Building the Kantorovich potential of three electrons on 9 sites of a square lattice

A finite lattice model has three electrons, at most one per site. The sites are A (1,0), B (2,0), C (0,1), D (1,1), E (2,1), F (3,1), G (0,2), H (1,2), J (2,2):

    A B
  C D E F
  G H J

The gate-screened pair energy 200(1/r − 1/√(r² + 16)) is rounded to w = 151, 94, 55, 46, 30, 27, 24 at squared distances r² = 1, 2, 4, 5, 8, 9, 10. The mean occupations are ρ = A 0.25, B 0.2, C 0.4, D 0.55, E 0.25, F 0.15, G 0.55, H 0.4, J 0.25. A plan is a mixture of configurations (lists of occupied sites) with these means, and V is the least mean repulsion of any plan. No quantum state with these occupations has less.

The pair energies are
    B  C   D   E   F   G   H   J
A 151 94 151  94  46  46  55  46
B     46  94 151  94  30  46  55
C        151  55  27 151  94  46
D            151  55  94 151  94
E                151  46  94 151
F                     24  46  94
G                        151  55
H                            151

Given any potential u on the sites, call a configuration's repulsion minus its sum of u its net energy. If c is the lowest of the 84 net energies, averaging gives V ≥ c + Σ u_i ρ_i. Start from the Hartree potential Σ_{j≠i} w_ij ρ_j, rounded: u = A 240, B 208, C 266, D 299, E 282, F 164, G 219, H 295, J 235. The lowest is CEH, with c = 243 − 266 − 282 − 295 = −600, so V ≥ −600 + 764.75 = 164.75.

If every lowest configuration has at most k electrons in a set S, but ρ(S) > k, raising u on S by δ gains δ(ρ(S) − k), until a fuller configuration ties. Each step scans many sets for an S with a large gain. It lists the configurations that are lowest, then one that ties with them soonest and its present net energy.
1. S = DG has ρ = 1.1 but gets none from CEH. AEG has 1 there, at 186 − 240 − 282 − 219 = −555, so δ = 45. Now u = (240, 208, 266, 344, 282, 164, 264, 295, 235), c = −600, V ≥ 214.25.
2. S = ACD has ρ = 1.2 but gets 1 from AEG, CEH, DGJ. ACH has 2 there, at 243 − 240 − 266 − 295 = −558, so δ = 42. Now u = (282, 208, 308, 386, 282, 164, 264, 295, 235), c = −642, V ≥ 222.65.
3. S = ABDEFHJ has ρ = 2.05 but gets 2 from ACH, AEG, CEH, DGJ. AEH has 3 there, at 243 − 282 − 282 − 295 = −616, so δ = 26. Now u = (308, 234, 308, 412, 308, 190, 264, 321, 261), c = −694, V ≥ 223.95.
4. S = B has ρ = 0.2 but gets none from ACH, AEG, AEH, CEH, DGJ. BDG has 1 there, at 218 − 234 − 412 − 264 = −692, so δ = 2. Now u = (308, 236, 308, 412, 308, 190, 264, 321, 261), c = −694, V ≥ 224.35.
5. S = F has ρ = 0.15 but gets none from ACH, AEG, AEH, BDG, CEH, DGJ. DFG has 1 there, at 173 − 412 − 190 − 264 = −693, so δ = 1. Now u = (308, 236, 308, 412, 308, 191, 264, 321, 261), c = −694, V ≥ 224.5.
6. S = ABCDEFJ has ρ = 2.05 but gets 2 from ACH, AEG, AEH, BDG, CEH, DFG, DGJ. ACJ has 3 there, at 186 − 308 − 308 − 261 = −691, so δ = 3. Now u = (311, 239, 311, 415, 311, 194, 264, 321, 264), c = −700, V ≥ 224.65.

The lowest configurations can now be mixed into ρ, and such a plan attains the bound:
probability | configuration | repulsion | sum of u
0.2 | BDG | 94 + 30 + 94 = 218 | 918
0.2 | CEH | 55 + 94 + 94 = 243 | 943
0.2 | DGJ | 94 + 94 + 55 = 243 | 943
0.15 | ACH | 94 + 55 + 94 = 243 | 943
0.15 | DFG | 55 + 94 + 24 = 173 | 873
0.05 | ACJ | 94 + 46 + 46 = 186 | 886
0.05 | AEH | 94 + 55 + 94 = 243 | 943
Hence V = 0.2·218 + 0.2·243 + 0.2·243 + 0.15·243 + 0.15·173 + 0.05·186 + 0.05·243 = 224.65, which is 157.54 below the mean field, Σ_{i<j} w_ij ρ_i ρ_j ≈ 382.19. Relative to that 157.54, the gap was 38% initially, 6.6% after step 1, 0.44% after step 3 and 0.095% after step 5.

An error in the potential leaves the bound valid, at this price:
change | a lowest configuration | change in c | change in Σ u_i ρ_i | loss
u_D + 5 | BDG | −5 | 2.75 | 2.25
u_D − 5 | ACH | 0 | −2.75 | 2.75
u_C + 5 | ACH | −5 | 2 | 3
u_C − 5 | AEG | 0 | −2 | 2
u_A + 5 | ACH | −5 | 1.25 | 3.75
u_A − 5 | BDG | 0 | −1.25 | 1.25
u_J + 5 | ACJ | −5 | 1.25 | 3.75
u_J − 5 | ACH | 0 | −1.25 | 1.25